7 repelling beads joined by 7 springs

Classical beads a to g move in three dimensions. Each of the springs ab, af, bc, cd, ce, ef, eg has the energy r²/2, and each of the 21 pairs of beads adds 1/r², r being their distance. Springs can cross. Enclose the lowest energy E₀.

Bounds are rounded outwards (lower ones down, upper ones up), the best c down, and energies in other dimensions up. Gaps come from the printed bounds.

For any w > 0, 1/r² ≥ m(w) − wr²/2 with m = √(2w), and equality at w = 2/r⁴. Giving each pair a weight w leaves Σ m(w) plus a quadratic form in the positions, with the matrix Ω = L − L(w), where L is the springs' graph Laplacian and L(w) that of the weights. So Ω ⪰ 0 proves E₀ ≥ Σ m(w).

Equal weights. The degrees are 2, 2, 3, 1, 3, 2, 1, and det(λ − L) = λ(λ³ − 7λ² + 12λ − 5)(λ³ − 7λ² + 14λ − 7). Its lowest nonzero root, 0.6228, must cover the eigenvalue 7w of L(w), so w = 0.08897 (rounded down) and E₀ ≥ 8.85.

Paths. There are 7, 9, 5 pairs at graph distances D = 1, 2, 3. Try w = c/D⁴. By Cauchy–Schwarz a pair's r² is at most D times the sum of r² along a shortest path, so it loads each spring there by c/D³, shared equally among such paths. The loads, divided by c, are
ce: 1 + 4/8 + 3/27 = 1.6111
bc ef: 1 + 3/8 + 2/27 = 1.4491
cd eg: 1 + 2/8 + 3/27 = 1.3611
ab af: 1 + 2/8 + 1/27 = 1.287
Loads up to 1 keep Ω ⪰ 0, so c ≈ 0.6207. The unrounded c gives m ≈ 1.1142, 0.2785, 0.1238 and E₀ ≥ 10.92. Testing Ω directly allows c = 0.746, for 11.97.

Free weights. E is convex in the Gram matrix of the beads, so its minimum in 6 dimensions is easy to find, and its unrounded distances give the best w, here rounded down.
pairs | D | r | w | m
ab af | 1 | 1.287 | 0.729 | 1.2075
bc ef | 1 | 1.349 | 0.604 | 1.0991
cd eg | 1 | 1.300 | 0.699 | 1.1824
ce | 1 | 1.422 | 0.488 | 0.9879
ac ae | 2 | 2.227 | 0.0812 | 0.4030
bd fg | 2 | 2.316 | 0.0695 | 0.3728
be cf | 2 | 2.167 | 0.0907 | 0.4259
bf | 2 | 2.022 | 0.119 | 0.4879
cg de | 2 | 2.518 | 0.0497 | 0.3153
ad ag | 3 | 3.439 | 0.0142 | 0.1685
bg df | 3 | 3.460 | 0.0139 | 0.1667
dg | 3 | 3.270 | 0.0174 | 0.1865
Ω has the diagonal 0.351, 0.374, 0.987, 0.136, 0.987, 0.374, 0.136, and exact elimination finds only the positive pivots 0.351, 0.165, 0.294, 0.03, 0.02, 0.001. So E₀ ≥ 12.3447. Weights of 14 digits (<0.01 s) give 12.353256, and with the best of 150 descents in 3D,
12.353256 ≤ E₀ ≤ 12.353257.

Relative to the upper bound, the gap is 28% with equal weights, 12% with paths, 3.1% with the best c and under 0.0001% with free weights. The relaxed optimum spans 2 dimensions (numerically), with Σx² = 8.40, 8.38 along its principal axes. In a ground state the form ½ Σ Ω_ij x_i·x_j of the 14-digit weights can't exceed their gap, 1×10⁻⁶. Past its lowest 3, the eigenvalues of that Ω exceed 0.12, so the squared distances from a plane sum to at most 2×10⁻⁵. In 1D the best found is 19.775.